Ground-state bootstrap of three coupled Kerr oscillators with two-photon driving

Bosonic modes a, b and c have, with no cut-off on the number of quanta,
  H = a†²a² + a†a − (a†² + a²) + b†²b² + b†b − (b†² + b²) + c†²c² + c†c − (c†² + c²) + 0.5(a†b† + ab) + 0.5(b†c† + bc).
Bound its lowest eigenvalue E₀ on both sides.

Bounds, including derived ones, are rounded outwards (lower ones down, upper ones up). Widths and growth factors come from the printed numbers.

Means are taken in a ground state, averaged over (a, b, c) → (−a, −b, −c), (a, c) → (c, a) and complex conjugation, so they are real. The equations of motion are
  [a, H] = 2a†a² − 2a† + a + 0.5b†
  [b, H] = 2b†b² + 0.5a† − 2b† + b + 0.5c†
  [c, H] = 2c†c² + 0.5b† − 2c† + c
Stationarity, ⟨[O, H]⟩ = 0, gives
  O = a²: 4⟨a†a³⟩ + 4⟨a²⟩ − 4⟨a†a⟩ + ⟨b†a⟩ − 2 = 0
  O = a†b: −2⟨a†b†a²⟩ + 2⟨b†²ab⟩ + 0.5⟨a²⟩ + 0.5⟨ac⟩ − 0.5⟨b²⟩ = 0
  O = ab: 2⟨a†a²b⟩ + 2⟨b†ab²⟩ + 0.5⟨a†a⟩ + 2⟨ab⟩ − 4⟨b†a⟩ + 0.5⟨c†a⟩ + 0.5⟨b†b⟩ + 0.5 = 0
  O = b²: 4⟨b†b³⟩ + ⟨b†a⟩ + 4⟨b²⟩ − 4⟨b†b⟩ + ⟨c†b⟩ − 2 = 0
  O = c²: 4⟨c†c³⟩ + ⟨c†b⟩ + 4⟨c²⟩ − 4⟨c†c⟩ − 2 = 0
No operator lowers the ground energy, so ⟨O†[H, O]⟩ ≥ 0:
  O = a: −2⟨a†²a²⟩ + 2⟨a²⟩ − ⟨a†a⟩ − 0.5⟨ab⟩ ≥ 0
  O = a†: 2⟨a†²a²⟩ − 2⟨a²⟩ + 5⟨a†a⟩ + 0.5⟨ab⟩ + 1 ≥ 0
  O = b: −2⟨b†²b²⟩ − 0.5⟨ab⟩ + 2⟨b²⟩ − ⟨b†b⟩ − 0.5⟨bc⟩ ≥ 0
  O = b†: 2⟨b†²b²⟩ + 0.5⟨ab⟩ − 2⟨b²⟩ + 5⟨b†b⟩ + 0.5⟨bc⟩ + 1 ≥ 0
  O = a†a: 4⟨a²⟩ − 0.5⟨ab⟩ ≥ 0
  O = a†b: 2⟨a†²b†a²b⟩ − 2⟨a†b†²ab²⟩ − 0.5⟨a†a²b⟩ − 2⟨b†a²b⟩ + 2⟨a†ab²⟩ + 4⟨a†b†ab⟩ − 0.5⟨a†abc⟩ + 0.5⟨b†ab²⟩ − 2⟨b†²b²⟩ − ⟨ab⟩ + 2⟨b²⟩ − 0.5⟨bc⟩ ≥ 0

For a short certificate, H equals −2.7 + Σ v†Gv, where the positive pivots of G's Gaussian elimination show that it is a sum of squares:
  v = (c², b², a², 1), G = [1, 0, 0, −0.808; 0, 1, 0, −0.928; 0, 0, 1, −0.808; −0.808, −0.928, −0.808, 2.199], pivots ≈ 1.0, 1.0, 1.0, 0.032
    v†Gv = a†²a² + b†²b² + c†²c² − 0.808(a†² + a²) − 0.928(b†² + b²) − 0.808(c†² + c²) + 2.199
  v = (c, b, a, c†, b†, a†), G = [0.85, 0.122, −0.11, −0.192, 0.25, 0; 0.122, 0.799, 0.122, 0.25, −0.072, 0.25; −0.11, 0.122, 0.85, 0, 0.25, −0.192; −0.192, 0.25, 0, 0.15, −0.122, 0.11; 0.25, −0.072, 0.25, −0.122, 0.201, −0.122; 0, 0.25, −0.192, 0.11, −0.122, 0.15], pivots ≈ 0.85, 0.78, 0.81, 0.0013, 6.2×10⁻⁴, 0.0012
    v†Gv = −0.192(a†² + a²) + a†a + 0.5(a†b† + ab) − 0.072(b†² + b²) + b†b + 0.5(b†c† + bc) − 0.192(c†² + c²) + c†c + 0.501
So E₀ ≥ −2.7.

By themselves, squares O†O with O above degree 2 add nothing, since their leading terms can't cancel. They count in the rows that impose both ⟨O†O⟩ ≥ 0 and ⟨O†[H, O]⟩ ≥ 0. The table has the least and greatest ⟨H⟩ that the constraints allow, for all O up to a degree, from exactly checked semidefinite duals. The width between them is relative to 0.215, the best upper bound's gain over the best coherent state, whose energy is about −2.112.

constraints | free moments | lower | upper | width | seconds
squares only | 46 | −2.605 | none | — | 0.08
both, degree 2 | 81 | −2.605 | −1.507 | 5.1 | 0.3
both, degree 3 | 272 | −2.3302 | −2.238 | 0.43 | 14

A trial state with 18 oscillator states a mode gives E₀ ≤ −2.3272. With constraints left out at degree 3, each bound's distance from the opposite end of the best interval, [−2.3302, −2.3272], grows by the factor in brackets:

restriction | lower | upper
O above degree 2 only annihilates | −2.519 (×64) | −1.981 (×3.8)
O above degree 2 has at most one creation operator | −2.343 (×5.3) | −2.086 (×2.6)
no O above degree 2 mixes modes | −2.383 (×19) | −2.016 (×3.4)
⟨O†[H, O]⟩ ≥ 0 only to degree 2, stationarity kept | −2.3302 (×1.0) | −2.119 (×2.3)
⟨O†O⟩ only to degree 2 | −2.386 (×20) | −2.106 (×2.4)

With ⟨H⟩ at most the trial state's energy, the constraints bound other means, beside uncertified values.

mean of | certified at degree 3 | an optimum with squares only
a†a | [0.572, 0.590] | 0.60
b†b | [0.753, 0.781] | 0.78
a†²a² | [0.550, 0.562] | 0.64
a†² + a² | [1.457, 1.474] | 1.60
a†b + b†a | [−1.323, −1.275] | −1.35
a†b† + ab | [−1.520, −1.478] | −1.68
a†b†ab | [0.606, 0.630] | 0.78

The best coherent state, rounded to a = −0.9, b = 1 and c = −0.9, gives E₀ ≤ −2.107. The ratio ⟨a†²a²⟩/⟨a†a⟩² is in [1.58, 1.72], so the quanta are bunched. The variance of i(a† − a) is in [0.670, 0.723], below the vacuum's 1. The covariance of a†a and b†b is positive, in [0.145, 0.200].